Charge transfer with three strictly correlated electrons on 7 sites of a honeycomb lattice

A finite lattice model has three electrons, at most two per site. Along two unit vectors at 60°, the sites are A (2,0), B (3,0), C (1,1), D (3,1), E (1,2), F (2,2), G (0,3):

   A B
  C   D
   E F
  G

The Coulomb pair energy 60/r is rounded to w = 60, 35, 30, 23, 20 at squared distances r² = 1, 3, 4, 7, 9. A pair on one site has w = 180. For 0 ≤ x ≤ 1 the mean occupations are ρ = A x, B 0.15, C 0.2, D 0.15, E 0.35, F 0.2, G 1.95 − x. A plan is a mixture of configurations (lists of occupied sites) with these means, and V(x) is the least mean repulsion of any plan.

The pair energies are
    A   B   C   D   E   F   G
A 180  60  60  35  35  30  23
B     180  35  60  30  35  20
C         180  30  60  35  35
D             180  35  60  23
E                 180  60  60
F                     180  35
G                         180

Lower bounds. For a potential u on the sites, let c be the least of repulsion minus summed u over the 77 configurations. Averaging over a plan gives V(x) ≥ c + Σ u_i ρ_i(x), a line of slope u_A − u_G. Each u below is optimal at the stated x, and a configuration that attains c is in brackets.
1. At x = 0, u = (6, 0, 30, 6, 80, 30, 190) has c = 226 − 386 = −160 (AGG) and Σuρ = 411.4 − 184x, so V ≥ 251.4 − 184x.
2. At x = 1, u = (50, 22, 37, 0, 37, 7, 15) has c = 125 − 109 = 16 (ABE) and Σuρ = 54.3 + 35x, so V ≥ 70.3 + 35x.
3. Lines 1 and 2 cross at x ≈ 0.83, where u = (30, 2, 37, 0, 37, 7, 145) has c = 118 − 212 = −94 (ACG) and Σuρ = 304.8 − 115x, so V ≥ 210.8 − 115x.
4. Lines 1 and 3 cross at x ≈ 0.59, where u = (8, 0, 25, 8, 55, 25, 163) has c = 118 − 226 = −108 (AEG) and Σuρ = 348.3 − 155x, so V ≥ 240.3 − 155x.
5. Lines 2 and 3 cross at x ≈ 0.94, where u = (50, 22, 37, 0, 37, 7, 145) has c = 103 − 217 = −114 (ABG) and Σuρ = 307.8 − 95x, so V ≥ 193.8 − 95x.
6. Lines 1 and 4 cross at x ≈ 0.38, where u = (8, 0, 32, 8, 69, 32, 177) has c = 118 − 254 = −136 (AEG) and Σuρ = 383.3 − 169x, so V ≥ 247.3 − 169x.
7. Lines 3 and 4 cross at x ≈ 0.74, where u = (10, 2, 17, 0, 37, 7, 145) has c = 81 − 155 = −74 (ADG) and Σuρ = 300.8 − 135x, so V ≥ 226.8 − 135x.
8. Lines 1 and 6 cross at x ≈ 0.27, where u = (8, 0, 32, 8, 82, 32, 190) has c = 118 − 280 = −162 (AEG) and Σuρ = 413.2 − 182x, so V ≥ 251.2 − 182x.
9. Lines 4 and 7 cross at x ≈ 0.68, where u = (10, 2, 27, 0, 47, 17, 155) has c = 118 − 212 = −94 (AEG) and Σuρ = 327.8 − 145x, so V ≥ 233.8 − 145x.

Upper bounds. At both ends, and wherever the highest line changes, a plan attains it:
x = 0: 0.3 EGG + 0.2 CGG + 0.2 FGG + 0.15 DGG + 0.1 BGG + 0.05 BEG costs 0.3·300 + 0.2·250 + 0.2·250 + 0.15·226 + 0.1·220 + 0.05·110 = 251.4.
Lines 1 and 8, x = 0.2/2 = 0.1: 0.2 CGG + 0.2 EGG + 0.2 FGG + 0.15 BEG + 0.15 DGG + 0.1 AGG costs 0.2·250 + 0.2·300 + 0.2·250 + 0.15·110 + 0.15·226 + 0.1·226 = 233.
Lines 8 and 6, x = 3.9/13 = 0.3: 0.2 AEG + 0.2 CGG + 0.2 FGG + 0.15 BEG + 0.15 DGG + 0.1 AGG costs 0.2·118 + 0.2·250 + 0.2·250 + 0.15·110 + 0.15·226 + 0.1·226 = 196.6.
Lines 6 and 4, x = 7/14 = 0.5: 0.3 AGG + 0.2 AEG + 0.2 CFG + 0.15 BEG + 0.15 DGG costs 0.3·226 + 0.2·118 + 0.2·105 + 0.15·110 + 0.15·226 = 162.8.
Lines 4 and 9, x = 6.5/10 = 0.65: 0.3 AGG + 0.2 AEG + 0.15 AFG + 0.15 BEG + 0.15 CDG + 0.05 CFG costs 0.3·226 + 0.2·118 + 0.15·88 + 0.15·110 + 0.15·88 + 0.05·105 = 139.55.
Lines 9 and 7, x = 7/10 = 0.7: 0.25 AEG + 0.25 AGG + 0.2 AFG + 0.15 CDG + 0.1 BEG + 0.05 BCG costs 0.25·118 + 0.25·226 + 0.2·88 + 0.15·88 + 0.1·110 + 0.05·90 = 132.3.
Lines 7 and 3, x = 16/20 = 0.8: 0.35 AEG + 0.2 AFG + 0.15 AGG + 0.15 BCG + 0.1 ADG + 0.05 CDG costs 0.35·118 + 0.2·88 + 0.15·226 + 0.15·90 + 0.1·81 + 0.05·88 = 118.8.
Lines 3 and 5, x = 17/20 = 0.85: 0.35 AEG + 0.2 AFG + 0.15 ADG + 0.15 BCG + 0.1 AGG + 0.05 ACG costs 0.35·118 + 0.2·88 + 0.15·81 + 0.15·90 + 0.1·226 + 0.05·118 = 113.05.
Lines 5 and 2, x = 123.5/130 = 0.95: 0.35 AEG + 0.2 AFG + 0.15 ACG + 0.15 ADG + 0.1 ABG + 0.05 BCG costs 0.35·118 + 0.2·88 + 0.15·118 + 0.15·81 + 0.1·103 + 0.05·90 = 103.55.
x = 1: 0.3 AEG + 0.2 ACG + 0.2 AFG + 0.15 ADG + 0.1 ABG + 0.05 ABE costs 0.3·118 + 0.2·118 + 0.2·88 + 0.15·81 + 0.1·103 + 0.05·125 = 105.3.
Mixing neighbouring plans attains it in between, so V is exact throughout. Its greatest sag below its end-to-end chord is 16.89, and relative to that the largest gap was 97% with 2 lines, 35% with 3, 10% with 4, 9.7% with 5, 7.4% with 6, 2.1% with 7 and 1.5% with 8.

At a kink two potentials are optimal, so their difference stops a combination of counts n from fluctuating:
x | slope | in every optimal plan
0.1 | −184 → −182 | n(BG) = 2
0.3 | −182 → −169 | n(EG) = 2
0.5 | −169 → −155 | 2n(EG) + n(CF) = 4
0.65 | −155 → −145 | n(ABC) = 1
0.7 | −145 → −135 | n(ABD) = 1
0.8 | −135 → −115 | n(AC) = 1
0.85 | −115 → −95 | n(AB) = 1
0.95 | −95 → 35 | n(G) = 1
For any bias b between −95 and 35, V(x) − bx is least at x = 0.95.